9 repelling beads joined by 15 springs

Classical beads a to i move in three dimensions. Each of the springs ab, ag, bc, bg, bi, cd, cf, cg, de, df, dh, ef, eh, ei, fg has the energy r²/2, and each of the 36 pairs of beads adds 1/r², r being their distance. Springs can cross. Enclose the lowest energy E₀.

Bounds are rounded outwards (lower ones down, upper ones up), the best c down, and energies in other dimensions up. Gaps come from the printed bounds.

For any w > 0, 1/r² ≥ m(w) − wr²/2 with m = √(2w), and equality at w = 2/r⁴. Giving each pair a weight w leaves Σ m(w) plus a quadratic form in the positions, with the matrix Ω = L − L(w), where L is the springs' graph Laplacian and L(w) that of the weights. So Ω ⪰ 0 proves E₀ ≥ Σ m(w).

Equal weights. The degrees are 2, 4, 4, 4, 4, 4, 4, 2, 2, and det(λ − L) = λ(λ² − 7λ + 9)(λ² − 8λ + 13)(λ⁴ − 15λ³ + 78λ² − 159λ + 93). Its lowest nonzero root, 0.9563, must cover the eigenvalue 9w of L(w), so w = 0.1062 (rounded down) and E₀ ≥ 16.59.

Paths. There are 15, 16, 4, 1 pairs at graph distances D = 1, 2, 3, 4. Try w = c/D⁴. By Cauchy–Schwarz a pair's r² is at most D times the sum of r² along a shortest path, so it loads each spring there by c/D³, shared equally among such paths. The loads, divided by c, are
bi ei: 1 + 4/8 + 1/27 + (1/5)/64 = 1.5402
cd fg: 1 + 3/8 + (3/2)/27 + (2/5)/64 = 1.4368
bc ef: 1 + 3/8 + (5/6)/27 + (1/5)/64 = 1.409
ag dh: 1 + (3/2)/8 + (7/6)/27 + (3/5)/64 = 1.2401
ab eh: 1 + (3/2)/8 + (5/6)/27 + (2/5)/64 = 1.2246
bg de: 1 + (3/2)/8 = 1.1875
cg df: 1 + 1/8 + (2/3)/27 + (1/5)/64 = 1.1528
cf: 1 + 1/8 = 1.125
Loads up to 1 keep Ω ⪰ 0, so c ≈ 0.6493. The unrounded c gives m ≈ 1.1395, 0.2849, 0.1266, 0.0712 and E₀ ≥ 22.22. Testing Ω directly allows c = 0.7709, for 24.22.

Free weights. E is convex in the Gram matrix of the beads, so its minimum in 8 dimensions is easy to find, and its unrounded distances give the best w, here rounded down.
pairs | D | r | w | m
ab eh | 1 | 1.278 | 0.749 | 1.223928
ag dh | 1 | 1.268 | 0.774 | 1.244186
bc ef | 1 | 1.372 | 0.564 | 1.062073
bg de | 1 | 1.218 | 0.909 | 1.348332
bi ei | 1 | 1.406 | 0.511 | 1.010940
cd fg | 1 | 1.372 | 0.563 | 1.061131
cf | 1 | 1.188 | 1 | 1.414214
cg df | 1 | 1.215 | 0.916 | 1.353514
ac fh | 2 | 2.147 | 0.094 | 0.433590
af ch | 2 | 2.560 | 0.0465 | 0.304959
ai hi | 2 | 2.559 | 0.0466 | 0.305287
bd eg | 2 | 2.405 | 0.0597 | 0.345543
be | 2 | 2.185 | 0.0876 | 0.418569
bf ce | 2 | 1.883 | 0.159 | 0.563915
ci fi | 2 | 2.053 | 0.112 | 0.473286
dg | 2 | 2.304 | 0.071 | 0.376829
di gi | 2 | 2.256 | 0.0771 | 0.392683
ad gh | 3 | 3.382 | 0.0152 | 0.174356
ae bh | 3 | 3.279 | 0.0173 | 0.186011
ah | 4 | 4.386 | 0.0054 | 0.103923
Ω has the diagonal 0.252, 0.943, 0.546, 0.615, 0.943, 0.546, 0.615, 0.252, 0.507, and exact elimination finds only the positive pivots 0.252, 0.693, 0.341, 0.124, 0.647, 0.05, 0.002, 0.002. So E₀ ≥ 25.281. Weights of 14 digits (<0.01 s) give 25.297279, and with the best of 150 descents in 3D,
25.297279 ≤ E₀ ≤ 25.297280.

Relative to the upper bound, the gap is 34% with equal weights, 12% with paths, 4.3% with the best c and under 0.0001% with free weights. The relaxed optimum spans 3 dimensions (numerically), with Σx² = 14.4, 3.71, 0.967 along its principal axes. The best energies found in 1D (39.8388) and in 2D (25.9712) obey the same bound.